Relaxation of a shock in a biased exclusion process with up to 2 particles a site

A particle hops from a site with a to a neighbour with b at rate u(a)v(b) times 9/10 to the right and 1/10 to the left, where u(1…2) = 1, 1 and v(0…1) = 3, 2. Detailed balance makes minus the generator similar to a symmetric H = Σhᵢ on the infinite chain. Bound Δ, the infimum of its positive spectrum over finite changes to the empty chain, the full chain and the kink that is empty on the left and full on the right.

All bounds are rounded outwards (lower ones down, upper ones up). The percentage width comes from the printed bounds, as does the percentage after “more than”, which is rounded up.

By occupations, minus the generator has these nonzero blocks on one bond:
01 10: [[3,−3], [−27,27]]/10, eigenvalues 0, 3
02 11 20: [[3,−3,0], [−18,20,−2], [0,−27,27]]/10, characteristic polynomial x(100x² − 500x + 573), eigenvalues 0, (25 − 2√13)/10, (25 + 2√13)/10
12 21: [[1,−1], [−9,9]]/5, eigenvalues 0, 2
The largest eigenvalue of any block is at most 33/10. The slowest blocks on two bonds are
002 011 020 101 110 200: [[3,−3,0,0,0,0], [−18,23,−2,−3,0,0], [0,−27,30,0,−3,0], [0,−27,0,30,−3,0], [0,0,−18,−27,47,−2], [0,0,0,0,−27,27]]/10, characteristic polynomial x(x − 3)(100x² − 500x + 519)(20x² − 160x + 273), eigenvalues 0, (25 − √106)/10, (40 − √235)/10, 3, (25 + √106)/10, …
022 112 121 202 211 220: [[3,−3,0,0,0,0], [−18,22,−2,−2,0,0], [0,−18,20,0,−2,0], [0,−27,0,30,−3,0], [0,0,−18,−18,38,−2], [0,0,0,0,−27,27]]/10, characteristic polynomial x(25x² − 175x + 273)(100x³ − 700x² + 1537x − 1038), eigenvalues 0, 1.31, (35 − √133)/10, 2.41, 3.27, …
122 212 221: [[1,−1,0], [−9,10,−1], [0,−9,9]]/5, eigenvalues 0, 7/5, 13/5

Upper bounds. A lone particle or hole has the band w(1 − (3/5)cos k), with w = 3 or 2, so Δ ≤ 4/5. A kink's sector has exactly one zero mode, so by min–max the second level of any truncation is at least Δ. The configurations …0022…, …001122…, …0010122…, …002022…, …0012122… give [[3,−3,0,0,0], [−18,25,−3,−2,−2], [0,−27,35,0,0], [0,−27,0,33,0], [0,−18,0,0,25]]/10, whose lowest level is about 0.0211 and whose second is at most 1.68. A droplet, a few particles in the empty chain or holes in the full one, has no zero mode, so its first level counts. It is taken up to translation, at k = 0. Keeping more and more configurations:
sector of | configurations kept | Δ ≤ | seconds, including any abandoned larger truncations
…0022… | 5, 19, 147 | 1.68, 1.08, 0.878 | 0.8
…00122… | 6, 22, 164 | 1.73, 1.16, 0.899 | 0.7
…00200… | 3, 5, 9, 15, 31 | 2.01, 1.93, 1.93, 1.93, 1.93 | 0.03
…002100… | 8, 19, 53, 134, 526 | 2.36, 2.30, 2.30, 2.30, 2.30 | 0.9
…22022… | 3, 5, 9, 15, 31 | 1.71, 1.59, 1.56, 1.55, 1.55 | 0.03
…220122… | 8, 19, 53, 134, 526 | 2.13, 2.06, 2.06, 2.06, 2.06 | 1

Lower bounds. Let εₘ be the least nonzero level of m consecutive terms with open ends. Terms more than 1 apart commute, so their products are ≥ 0, and ‖h‖ ≤ 3.3. Squaring the block and adding its translates, as Knabe did, then gives Δ ≥ (mεₘ − 3.3)/(m − 1). Gosset and Mozgunov's weights j(m + 1 − j) on the terms give (28/27)(ε₆ − 99/280) at m = 6. More flexibly, a semidefinite program makes Σᵢⱼhᵢhⱼ/(m − |i − j|) − γΣhᵢ/m + Y⊗1 − 1⊗Y ≥ 0 on the block, where Y acts on the excited states of m − 1 terms, within each class of strings that they connect. Over all translates Y cancels and only distant products are missing, so H² ≥ γH and Δ ≥ γ.
m | largest matrix | εₘ ≥ | particles in it | Knabe | Gosset–Mozgunov | unknowns in Y | γ | seconds
2 | 7 | 1.314 | 4 | none | none | 5 | 0.799999 | 0.03
3 | 19 | 1.111 | 6 | 0.0165 | 0.168 | – | not run | <0.01
4 | 51 | 1.007 | 8 | 0.242 | 0.413 | – | not run | 0.01
5 | 141 | 0.9480 | 10 | 9/25 | 0.521 | – | not run | 0.04
6 | 393 | 0.9106 | 12 | 0.432 | 0.577 | – | not run | 0.4

What mattered at m = 2. Each version of that inequality is limited by a worst block state (uncertified), whose products at distance 0, 1, … add up to about the best γ, in units of its energy.
version | % of its energy in the leading parts of h, by particles n on the bond | products by distance | γ
Y = 0 | n = 2: 58, n = 3: 42 | 1.885, −1.131 | 0.753
full | n = 3: 100 | 2.000, −1.200 | 0.799999

So 0.799999 ≤ Δ ≤ 4/5, a width of under 0.001% of the upper bound. No kink or droplet has a positive level more than 0.00013% below the lower of the lone particle's and hole's bands.